Delsarte–Yudin bounds for 82 particles on the sphere S² with the Gaussian core exp(−15r²)

N = 82 classical particles lie on the unit sphere in ℝ³, and r is the chord between two. The energy E sums exp(−15r²) over all 3321 pairs, and E₀ is its minimum.

Bounds are rounded outwards (lower ones down, upper ones up). Gaps come from the printed bounds, and shares of the gap are rounded so that they add up.

With t = x·y = 1 − r²/2, a pair has f(t) = exp(30t − 30). The zonal polynomials of S² are P₁ = t, P₂ = (3t² − 1)/2, P₃ = (5t³ − 3t)/2, P₄ = (35t⁴ − 30t² + 3)/8, P₅ = (63t⁵ − 70t³ + 15t)/8, P₆ = (231t⁶ − 315t⁴ + 105t² − 5)/16, … By the addition theorem, each structure factor S_k = 1 + (1/41) Σ_pairs P_k(t) is a sum of squares. For h = Σ c_k P_k,
E = 3362 c₀ − 41 h(1) + Σ_pairs (f − h) + 41 Σ_(k≥1) c_k S_k,
so E₀ ≥ 3362 c₀ − 41 h(1) if h ≤ f and c₁, c₂, … ≥ 0.

Where should h touch f? The uniform moments are ⟨t^j⟩ = 0, 1/3, 0, 1/5, 0, 1/7, 0, 1/9, 0, … If S₁ to S_m vanished, a particle's 81 partners would have Σ t^j = 82⟨t^j⟩ − 1 = −1, 79/3, −1, 77/5, −1, 75/7, −1, 73/9, −1, … up to j = m. Rule m, the Gauss or Radau quadrature for these sums, puts w partners at each root t of a polynomial. As f's derivatives are nonnegative, its Hermite interpolant there is an h ≤ f. Each has c_k ≥ 0, and proves E₀ ≥ 41 Σ w f. The last column is the rule's own 1 + Σ w P_(m+1)(t), which no real configuration can make negative. The table skips some m, and its entries are calculated from the unrounded t and w.
m | polynomial | t (w) | f(t) | lower bound | S_(m+1)
1 | 81t + 1 | −0.012 (81) | 6.461×10⁻¹⁴ | 2×10⁻¹⁰ | −39
2 | (t + 1)(60t − 19) | −1 (20.24), 0.317 (60.76) | 8.8×10⁻²⁷, 1.250×10⁻⁹ | 3×10⁻⁶ | −43
3 | 117t² + 3t − 38 | −0.583 (40.47), 0.557 (40.53) | 2.4×10⁻²¹, 1.703×10⁻⁶ | 0.002 | −30
4 | (t + 1)(95t² − 35t − 19) | −1 (8.99), −0.299 (41.46), 0.668 (30.55) | 8.8×10⁻²⁷, 1.2×10⁻¹⁷, 4.708×10⁻⁵ | 0.05 | −32
5 | 365t³ + 15t² − 213t − 3 | −0.778 (22.46), −0.014 (35.94), 0.751 (22.61) | 6.9×10⁻²⁴, 6.135×10⁻¹⁴, 0.0005660 | 0.5 | −24
7 | 1155t⁴ + 70t³ − 960t² − 30t + 93 | −0.863 (14.03), −0.350 (26.32), 0.319 (26.34), 0.834 (14.31) | 5.3×10⁻²⁵, 2.5×10⁻¹⁸, 1.338×10⁻⁹, 0.006936 | 4.0 | −21
11 | 5313t⁶ + 693t⁵ − 6930t⁴ − 630t³ + 2205t² + 105t − 100 | −0.934 (6.85), −0.670 (14.43), −0.257 (18.73), 0.209 (18.76), 0.624 (14.6), 0.898 (7.63) | 6.3×10⁻²⁶, 1.8×10⁻²², 4.2×10⁻¹⁷, 4.944×10⁻¹¹, 1.247×10⁻⁵, 0.04668 | 14.60 | −14
15 | degree 8 | −0.964 (3.76), −0.815 (8.3), …, 0.431 (12.93), 0.714 (10.05), 0.912 (5.99) | 2.6×10⁻²⁶, 2.2×10⁻²⁴, …, 3.884×10⁻⁸, 0.0001892, 0.07087 | 17.473 | −0.97
16 | degree 9 | −1 (0.51), −0.947 (4.04), …, 0.433 (12.83), 0.715 (10.01), 0.912 (5.98) | 8.8×10⁻²⁷, 4.3×10⁻²⁶, …, 4.138×10⁻⁸, 0.0001923, 0.07098 | 17.481 | 14
At m = 17, the rule has a root outside (−1, 1). Rule 16 has S₁₈ = 7.9, S₁₉ = −10, S₂₀ = 1.8, S₂₁ = −1.5, S₂₂ = 0.83.

Rule 16 violates S₁₉ ≥ 0. Linear programs go further, with h ≤ f proved in interval arithmetic.
degree | k > 16 held at S_k ≈ 0 | nearest shells t (w) with w ≥ 0.01, uncertified | lower bound | next S_k ≤ −0.002 (k ≤ 42) | seconds
19 | 19 | 0.438 (12.6), 0.716 (9.94), 0.912 (5.97) | 17.492 | S₂₀ = −4.9 | 0.06
20 | 19, 20 | 0.441 (12.36), 0.716 (9.9), 0.912 (5.96) | 17.497 | S₂₁ = −7.7 | 0.06
21 | 19, 20, 21 | 0.462 (10.6), 0.719 (9.66), 0.912 (5.94) | 17.522 | S₂₂ = −5.1 | 0.1
22 | 19, 20, 21, 22 | 0.484 (8.1), 0.72 (9.51), 0.912 (5.93) | 17.530 | S₂₃ = −7.4 | 0.08
42 | 18, 19, 20, 21, 22, 23, 24, 25, 26, 27, 31, 32, 36, 37, 38, 39, 40, 41, 42 | 0.671 (5.52), 0.748 (5.17), 0.913 (5.81) | 17.594 | – | 0.1

The best of 1000 numerical descents has, numerically, the point group D2, 21 kinds of site and the Delaunay coordinations 5 (×12), 6 (×70), with t from −1 to 0.926. Its verified energy gives 17.594 ≤ E₀ ≤ 17.839. Relative to the upper bound, the gap is 100% at degree 1, 100% at 2, 100% at 3, 100% at 4, 97% at 5, 78% at 7, 18% at 11, 2.1% at 15, 2.0% at 16, 1.9% at 19, 1.9% at 20, 1.8% at 21, 1.7% at 22 and 1.4% at 42.

Of the remaining gap of 0.245, Σ (f − h) supplies 42.8% (all shares are uncertified, and from unrounded values). Here the trial's pairs are assigned to the relaxed optimum's nearest shell in t, for the first 7 of 18:
r | partners, relaxed | partners, trial | share of gap
0.417 | 5.81 | 5.85 | 36.4%
0.709 | 5.17 | 5.07 | 3.0%
0.811 | 5.52 | 6 | 0.5%
1.044 | 7.28 | 4.88 | under 0.1%
1.091 | 2.58 | 4.49 | under 0.1%
1.173 | 4.14 | 5.02 | under 0.1%
1.334 | 7.00 | 5.32 | under 0.1%
The S_k supply 57.2%, with 34.8% from those that the next table leaves out. Forbidding P_k at degree 42 adds the last column to the relative gap. A 0 means zero within the solvers' tolerance.
k | c_k | relaxed S_k | trial S_k | share of gap | loss
1 | 0.0397 | 0 | 0 | 0% | 99%
2 | 0.0614 | 0 | 0.0013 | 1.3% | 99%
14 | 0.00282 | 0 | 0.052 | 2.5% | 3.1%
15 | 0.000832 | 0 | 0.45 | 6.3% | 0.71%
16 | 0 | 3.7 | 6.2 | 0% | 0
17 | 0 | 11 | 4.8 | 0% | 0
18 | 0.000254 | 0 | 1.4 | 6.0% | 0.0042%
19 | 0.000640 | 0 | 0.59 | 6.3% | 0.33%

No slack term can exceed the gap, so a ground state has every r ≥ 0.09 (by interval bounds on the last f − h; the trial's least is 0.385) and S₁ ≤ 0.245/(41c₁) ≤ 0.16, or |Σx| ≤ 3.7.